First hole band in a continuum model of twisted bilayer MoTe₂ at 2°, with a 40 meV bias

Take a moiré period of 10.1 nm and a mass of 0.6 mₑ, rounded so that a wave p = (h, j), in reciprocal vectors 60° apart, costs 33|p|² = 33(h² + hj + j²) meV. Summing over g = (1, 0), (−1, 1), (0, −1), and with illustrative couplings, one valley's holes see −10 Σ cos(g·r + 50°) + 20 in layer 1 and −10 Σ cos(g·r − 50°) − 20 in layer 2. Tunnelling out of layer 2 multiplies by −6 Σ exp(iq·r), over q = (−1/3, −1/3), (2/3, −1/3), (−1/3, 2/3). Bloch vector k has p = k + G + K in layer 1 and k + G − K in layer 2, with K = (1/3, 1/3). G is any reciprocal vector. With bands E₁(k) ≤ E₂(k) ≤ …, bound the first one's width W and the gap Δ = min E₂ − max E₁, and test whether the band is topological.

Bounds not marked as approximate are rounded outwards (lower ones down, upper ones up), scaled squared distances up and margins down. Percentages and bounds on W and Δ come from the printed numbers.

The potential is at least −39.3 and the tunnelling at most 18 in norm, so H ≥ 33|p|² − 57.3. Using that on the waves beyond a cutoff, in the Schur complement, gives a lower matrix to set against Ritz's. At Γ and ±K, combine each wave with its turns by 120°, which takes (1, 0) to (−1, 1), and by 240°, weighted by 1, ωᵐ and ω²ᵐ, with ω = exp(2πi/3). H conserves this rotation index m, and the waves with |p|² ≤ 1/3 give these small matrices:

k | m | layer: diagonal entry | size of coupling | lowest level ≤ | with more waves
Γ | 0 | 1: 11 + 20 − 10 cos 50° ≈ 24.57; 2: 11 − 20 − 10 cos 50° ≈ −15.43 | 12 | −18.75 | [−21.58, −21.57]
Γ | 1 | 1: 11 + 20 − 10 cos 170° ≈ 40.85; 2: 11 − 20 − 10 cos 170° ≈ 0.85 | 6 | −0.03 | [−5.48, −5.47]
Γ | 2 | 1: 11 + 20 − 10 cos 290° ≈ 27.58; 2: 11 − 20 − 10 cos 290° ≈ −12.42 | 6 | −13.30 | [−14.56, −14.55]
K | 0 | 1: 11 + 20 − 10 cos 50° ≈ 24.57; 2: −20 | 6√3 | −22.30 | [−26.53, −26.52]
K | 1 | 1: 11 + 20 − 10 cos 290° ≈ 27.58 | – | 27.58 | [4.23, 4.24]
K | 2 | 1: 11 + 20 − 10 cos 170° ≈ 40.85 | – | 40.85 | [3.87, 3.88]
−K | 0 | 1: 20; 2: 11 − 20 − 10 cos 50° ≈ −15.43 | 6√3 | −18.25 | [−21.83, −21.82]
−K | 1 | 2: 11 − 20 − 10 cos 290° ≈ −12.42 | – | −12.42 | [−14.40, −14.39]
−K | 2 | 2: 11 − 20 − 10 cos 170° ≈ 0.85 | – | 0.85 | [−5.12, −5.11]

In the whole zone |k| ≤ 1/√3, and one lower matrix serves for all levels below 1 if the omitted waves lie higher:

waves | omitted waves at least | upper − lower for E₁ and E₂ at the corners
24 | 33(√(13/3) − 1/√3)² − 57.3 ≈ 17 | up to about 2.6
42 | 33(√(19/3) − 1/√3)² − 57.3 ≈ 67 | up to about 0.15
72 | 33(√(31/3) − 1/√3)² − 57.3 ≈ 172 | up to about 0.00036

The rotations and a mirror with complex conjugation leave 1/6 of the zone, a triangle with corners Γ = (0, 0), K′ = (2/3, −1/3) and K = (1/3, 1/3) (K′ is equivalent to −K). Cut it into cells, and let μ ≤ E₁ be the lower matrix's least eigenvalue. For any point c, μ − 33|k − c|² is concave in k, so its least value at the corners bounds the whole cell. With rounded entries, four triangles give E₁ ≥ −27.14:

corners | μ there | c | 33 × squared distance to c | least difference
Γ, (1/3, −1/6), (1/6, 1/6) | −21.58, −22.53, −24.53 | (0.19, 0.12) | 2.42, 2.04, 0.06 | −24.59
(1/6, 1/6), (1/3, −1/6), K | −24.53, −22.53, −26.53 | (0.33, 0.2) | 1.10, 4.40, 0.61 | −27.14
(1/3, −1/6), (1/2, 0), K | −22.53, −24.56, −26.53 | (0.33, 0.2) | 4.40, 1.16, 0.61 | −27.14
(1/3, −1/6), K′, (1/2, 0) | −22.53, −21.83, −24.56 | (0.48, −0.02) | 2.13, 2.46, 0.04 | −24.66

From above, freeze each cell's lowest state at its centre. Its energy is convex in k, so the corners prove E₁ ≤ −20.06:

corners | frozen state's energy there
Γ, (1/3, −1/6), (1/6, 1/6) | −20.08, −21.56, −23.24
(1/6, 1/6), (1/3, −1/6), K | −24.41, −20.06, −25.78
(1/3, −1/6), (1/2, 0), K | −20.09, −24.45, −25.75
(1/3, −1/6), K′, (1/2, 0) | −21.61, −20.37, −23.27

E₂ is bounded from below like E₁, after adding to the lower matrix a large multiple of the projector on the centre's lowest state, which has rank one. Conversely, E₁ ≤ −26.5293 at K, E₁ ≥ −21.5780 at Γ and E₂ ≤ −14.5508 at Γ, so Δ ≤ 7.0272 and W ≥ 4.9513. The slack is the distance to that, as a share of it. Now bisect the worst cell repeatedly, each half keeping its parent's bound if that is better. Here the corner values and distances aren't rounded.

triangles, at most | min E₁ ≥ | max E₁ ≤ | min E₂ ≥ | W ≤ | slack | time
4 | −27.08 | −20.06 | −16.18 | 7.02 | 42% | 0.2 s
16 | −26.54 | −21.38 | −14.88 | 5.16 | 4.2% | 0.8 s
64 | −26.5311 | −21.5779 | −14.5509 | 4.9532 | 0.038% | 2.3 s

So 4.9513 ≤ W ≤ 4.9532 and 7.0270 ≤ Δ ≤ 7.0272 meV. The band is isolated, with Δ/W ≥ 1.4, and has m = 0, 0 and 0 at Γ, K and −K. Up to sign, their sum is the Chern number modulo 3, so that is a multiple of 3, perhaps zero.

As the bias (half of which is added to layer 1, and half taken from the last layer) varies from its 40 meV, these are the lowest state's m and the least margin by which it lies below the next:

bias | Γ | K | −K
0 | 0, by 11 | 0, by 17 | 0, by 17
5 | 0, by 11 | 0, by 20 | 0, by 15
15 | 0, by 9.7 | 0, by 24 | 0, by 11
40 | 0, by 7.0 | 0, by 26 | 0, by 7.4
80 | 0, by 5.4 | 0, by 26 | 0, by 5.6